NH₄¹⁰⁺ as a centred tetrahedron: a lower bound from the local energy, built term by term

An electron moves around these fixed nuclei, with positions (x, y, z) in bohr:
  1: charge 7 at (0, 0, 0)
  2: charge 1 at (0.229, 0, 0.162)
  3: charge 1 at (0, 0.229, −0.162)
  4: charge 1 at (0, −0.229, −0.162)
  5: charge 1 at (−0.229, 0, 0.162)
E is the ground-state energy. In atomic units, without the constant repulsion between the nuclei, H = −∇²/2 + V, where V is the sum over the nuclei of −(charge)/(distance from the nucleus). Write Δ for ∇².
A variational calculation with many Gaussians gives E ≈ −38.071 (computed). The task is to prove a lower bound without a basis set.

Terms that are alike share a coefficient, and are written as sums:
  Σ is over all the nuclei
  Σ_A is over nucleus 1
  Σ_B is over nuclei 2, 3, 4 and 5
  Σ_K is over the pairs (1, 2), (1, 3), (1, 4) and (1, 5), 0.28 apart
Inside a sum, a is the electron's distance from the first nucleus and b from the second. So |∇a| = 1 and Δa = 2/a, and c = ∇a·∇b is the cosine of the angle between the directions to the two nuclei. Also r² = x² + y² + z².

The local energy of φ = exp(−S) is
  W = Hφ/φ = V + ΔS/2 − |∇S|²/2.
For any state ψ, integration by parts gives ⟨ψ|H − W|ψ⟩ = ∫|∇ψ − ψ∇φ/φ|²/2 ≥ 0, so E ≥ inf W (Barta's inequality). Here S must be finite inside the region. It may have cusps, but no kink across a surface, which would add a delta function to W. W is concave in the coefficients of S, so optimizing them is a convex problem with one constraint for each configuration, and only a few constraints are active. Adding a multiple of f to S changes W at the rate Δf/2 − ∇S·∇f. It can raise the best bound by at most its coefficient times the sum of these rates, weighted by the active constraints' Lagrange multipliers. Limits are for ε → 0⁺. Where W diverges, the constraint is that its leading coefficient is not negative, and the rates are those of that coefficient. The rates use the printed coefficients. Multipliers and optimized values are only computed. The multipliers add up to 1, apart from those where W diverges, and negligible ones are left out. “Proved” means that W ≥ the bound was verified for all configurations by interval arithmetic on boxes, with 1/r as a coordinate far away, and with each pole bounded through its coefficient. Proved bounds are rounded down, and the gaps and their percentages come from the bounds and E as printed.

Start with S = α Σ_A(a) + β Σ_B(a), a product of orbitals on all the nuclei. W's poles at the nuclei must not be negative, so α ≥ 7 and β ≥ 1. But far away all the ∇a are parallel, so |∇S|² tends to at least 121, and the best bound is only −121/2. S needs each cusp only near its own nucleus.

Each new term comes from a scan of simple ones, with additive constants sized from the variational calculation. Every candidate in turn is added, with all the coefficients roughly optimized, and one is picked by how close its bound comes to the computed E, with a penalty for a long formula. The other candidates shown are sampled afterwards, favouring those that gain, but leaving out any that beat it or nearly tie. Pairs of the candidates shown are tried too, though some may be skipped. A pair is kept only if it looks clearly better than those tried that include the term picked and have no tiny coefficient. The search also tries dropping a term that it added earlier. These tries are reported only when they are adopted.

Round 1. About 90 candidates are tried for a term γf, including these:
  f = ln(Σ(exp(−4a))), for which, with m for the sum, ∇m = Σ((−4 exp(−4a))∇a), Δm = Σ((16 − 8/a) exp(−4a)) and Δf = Δm/m − |∇m|²/m².
  f = Σ_A(ln(0.5 + a)), Δf = Σ_A(2/(a(0.5 + a)) − 1/(0.5 + a)²).
  f = Σ_K((a − b)⁴), Δf = Σ_K(8(a − b)³/a − 8(a − b)³/b + 24(1 − c)(a − b)²).
  f = 1/Σ(a), for which, with m for the sum, ∇m = Σ((1)∇a), Δm = Σ(2/a) and Δf = 2|∇m|²/m³ − Δm/m².
  f = 1/Σ(1/(1 + a)), for which, with m for the sum, ∇m = Σ((−1/(1 + a)²)∇a), Δm = Σ(2/(1 + a)³ − 2/(a(1 + a)²)) and Δf = 2|∇m|²/m³ − Δm/m².
  f = ln(10 Σ_A(exp(−4a)) + Σ_B(exp(−4a))).
With all the coefficients optimized again:
  f | best γ | bound
  ln(Σ(exp(−4a))) | −0.44 | −38.8
  Σ_A(ln(0.5 + a)) | 4.7 | −40.3
  Σ_K((a − b)⁴) | −6.2 | −41.0
  1/Σ(a) | −0.47 | −55.3
  1/Σ(1/(1 + a)) | 26 | −39.2
  ln(10 Σ_A(exp(−4a)) + Σ_B(exp(−4a))) | −1.0 | −38.5
Keep ln(10 Σ_A(exp(−4a)) + Σ_B(exp(−4a))), so that S = α Σ_A(a) + β Σ_B(a) + γ ln(10 Σ_A(exp(−4a)) + Σ_B(exp(−4a))).
With γ = −1.01, β = 0.17 and α = 3.43, E ≥ −38.5 is proved, which leaves a gap of 0.43 to the computed E.
At the optimum, the active constraints are:
  (1) (0.135, 0, −0.095), 0.17 from nucleus 1: multiplier 0.93
  (2) (0, 0.27, −0.19), 0.050 from nucleus 3: multiplier 0.07
  (3) (ε, 0, 0), on nucleus 1: εW → α − 3.54γ − 7 (to three digits), multiplier 1.5

Round 2. About 60 candidates are tried for a term δf, including these:
  f = Σ_K((a − b)³), Δf = Σ_K(−6a²/b + 30a + 6b²/a − 30b − 12ac + 12bc).
  f = ln(Σ(1/(1 + a)²)), for which, with m for the sum, ∇m = Σ((−2/(1 + a)³)∇a), Δm = Σ(6/(1 + a)⁴ − 4/(a(1 + a)³)) and Δf = Δm/m − |∇m|²/m².
  f = ln(0.03 Σ_A(exp(−4a)) + Σ_B(exp(−4a))).
  f = Σ_B(ln(0.2 + a)), Δf = Σ_B(2/(a(0.2 + a)) − 1/(0.2 + a)²).
  f = Σ_K((a − b)²/(a + b)²), Δf = Σ_K(4(a − b)/(a(a + b)²) − 4(a − b)/(b(a + b)²) + 4(1 − c)/(a + b)² − 4(a − b)²/(a(a + b)³) − 4(a − b)²/(b(a + b)³) + 12(1 + c)(a − b)²/(a + b)⁴).
  f = Σ_K(ab/(0.05 + a + b)), Δf = Σ_K(2a/(b(0.05 + a + b)) + 2b/(a(0.05 + a + b)) + 2c/(0.05 + a + b) − 2a(2 + c)/(0.05 + a + b)² − 2b(2 + c)/(0.05 + a + b)² + 4ab(1 + c)/(0.05 + a + b)³).
  f = Σ_K((a − b)⁴).
With all the coefficients optimized again:
  f | rates at (1), (2), (3) | weighted sum | best δ | bound
  Σ_K((a − b)³) | −0.87, −4.6, 0.94 | 0.28 | 0.047 | −38.47
  ln(Σ(1/(1 + a)²)) | 1.44, −2.13, −0.581 | 0.32 | 0.40 | −38.35
  ln(0.03 Σ_A(exp(−4a)) + Σ_B(exp(−4a))) | 3.9, −25, −0.090 | 1.7 | 0.21 | −38.21
  Σ_B(ln(0.2 + a)) | −4.7, 17, 0 | −3.2 | −0.066 | −38.33
  Σ_K((a − b)²/(a + b)²) | 45, −35, −57 | −46 | −0.0011 | −38.44
  Σ_K(ab/(0.05 + a + b)) | −4.3, −0.84, 3.4 | 1.0 | 0.034 | −38.45
  Σ_K((a − b)⁴) | 0.025, −1.3, −0.35 | −0.59 | −0.33 | −38.39
Keep ln(0.03 Σ_A(exp(−4a)) + Σ_B(exp(−4a))), so that S = α Σ_A(a) + β Σ_B(a) + γ ln(10 Σ_A(exp(−4a)) + Σ_B(exp(−4a))) + δ ln(0.03 Σ_A(exp(−4a)) + Σ_B(exp(−4a))).
With δ = 0.2, γ = −1.6, β = 0.337 and α = 1.356, E ≥ −38.211 is proved, which leaves a gap of 0.14.
At the optimum, the active constraints are:
  (1) (0, 0.199, 0.015), 0.18 from nucleus 3: multiplier 0.92
  (2) (0.1, 0, 0.07), 0.12 from nucleus 1: multiplier 0.08
  (3) (ε, 0, 0), on nucleus 1: εW → α − 3.54γ − 0.0901δ − 7 (to three digits), multiplier 2

Round 3. About 50 candidates are tried for a term ηf, including these:
  f = Σ_K(ln(0.03 + (a − b)²)), Δf = Σ_K(4(a − b)/(a(0.03 + (a − b)²)) − 4(a − b)/(b(0.03 + (a − b)²)) + 4(1 − c)/(0.03 + (a − b)²) + 8(a − b)²(c − 1)/(0.03 + (a − b)²)²).
  f = Σ_K((a − b)²/(a + b)²).
  f = Σ_K((a − b)³).
  f = Σ_K(ln(a² + b²)), Δf = Σ_K(12/(a² + b²) − 4a²/(a² + b²)² − 4b²/(a² + b²)² − 8abc/(a² + b²)²).
  f = Σ_B(ln(0.2 + a)).
With all the coefficients optimized again:
  f | rates at (1), (2), (3) | weighted sum | best η | bound
  Σ_K(ln(0.03 + (a − b)²)) | 68, 92, −21 | 28 | 0.00073 | −38.191
  Σ_K((a − b)²/(a + b)²) | 32, 85, −57 | −78 | −0.00065 | −38.164
  Σ_K((a − b)³) | −0.30, −0.76, 0.94 | 1.5 | 0.031 | −38.162
  Σ_K(ln(a² + b²)) | −40, 130, 0 | −26 | −0.0013 | −38.177
  Σ_B(ln(0.2 + a)) | −3.1, 20, 0 | −1.3 | −0.053 | −38.142
Keep Σ_B(ln(0.2 + a)), so that S = α Σ_A(a) + β Σ_B(a) + γ ln(10 Σ_A(exp(−4a)) + Σ_B(exp(−4a))) + δ ln(0.03 Σ_A(exp(−4a)) + Σ_B(exp(−4a))) + η Σ_B(ln(0.2 + a)).
With η = −0.05, δ = 0.11, γ = −1.41, β = 0.3602 and α = 2.02, E ≥ −38.144 is proved, which leaves a gap of 0.073.
At the optimum, the active constraints are:
  (1) (0, 0.19, 0.13), 0.23 from nucleus 1: multiplier 0.54
  (2) (0, 0.15, −0.04), 0.15 from nucleus 3: multiplier 0.46
  (3) (ε, 0, 0), on nucleus 1: εW → α − 3.54γ − 0.0901δ − 7 (to three digits), multiplier 1.9
  (4) (ε, 0.229, −0.162), on nucleus 3: εW → β − 0.845γ − 2.68δ + 5η − 1 (to three digits), multiplier 0.26

Round 4. About 45 candidates are tried for a term ζf, including these:
  f = Σ_K((a − b)²), Δf = Σ_K(12 − 4a/b − 4b/a − 4c).
  f = Σ_K(ln(0.1 + (a − b)²)), Δf = Σ_K(4(a − b)/(a(0.1 + (a − b)²)) − 4(a − b)/(b(0.1 + (a − b)²)) + 4(1 − c)/(0.1 + (a − b)²) + 8(a − b)²(c − 1)/(0.1 + (a − b)²)²).
  f = Σ_K((a − b)⁴).
  f = Σ_K(1/(0.03 + ab)), Δf = Σ_K(−2a/(b(0.03 + ab)²) − 2b/(a(0.03 + ab)²) − 2c/(0.03 + ab)² + 2a²/(0.03 + ab)³ + 2b²/(0.03 + ab)³ + 4abc/(0.03 + ab)³).
  f = Σ_A(ln(0.05 + a)), Δf = Σ_A(2/(a(0.05 + a)) − 1/(0.05 + a)²).
  f = Σ_K(ln(a² + b²)).
One more from the sample is left out, because its weighted sum of rates is unreliable.
With all the coefficients optimized again:
  f | rates at (1), (2), (3), (4) | weighted sum | best ζ | bound
  Σ_K((a − b)²) | 3.15, 3.47, −2.24, −0.561 | −1.1 | −0.026 | −38.122
  Σ_K(ln(0.1 + (a − b)²)) | 32.8, 27.4, −12.6, −3.14 | 5.6 | 0.0069 | −38.117
  Σ_K((a − b)⁴) | −0.11, 0.27, −0.35, −0.088 | −0.62 | −0.089 | −38.099
  Σ_K(1/(0.03 + ab)) | 1100, 710, −1200, −310 | −1400 | −0.000036 | −38.105
  Σ_A(ln(0.05 + a)) | −18, −15, 20, 0 | 21 | 0.0027 | −38.107
  Σ_K(ln(a² + b²)) | −79, 59, 0, 0 | −16 | −0.00088 | −38.132
Keep Σ_K((a − b)⁴), so that S = α Σ_A(a) + β Σ_B(a) + γ ln(10 Σ_A(exp(−4a)) + Σ_B(exp(−4a))) + δ ln(0.03 Σ_A(exp(−4a)) + Σ_B(exp(−4a))) + η Σ_B(ln(0.2 + a)) + ζ Σ_K((a − b)⁴).
With ζ = −0.09, η = −0.048, δ = 0.105, γ = −1.363, β = 0.363 and α = 2.159, E ≥ −38.1 is proved, which leaves a gap of 0.029.

In all, S = 2.159 Σ_A(a) + 0.363 Σ_B(a) − 1.363 ln(10 Σ_A(exp(−4a)) + Σ_B(exp(−4a))) + 0.105 ln(0.03 Σ_A(exp(−4a)) + Σ_B(exp(−4a))) − 0.048 Σ_B(ln(0.2 + a)) − 0.09 Σ_K((a − b)⁴)
gives E ≥ −38.1. The gap is 0.076% of the binding energy, −E.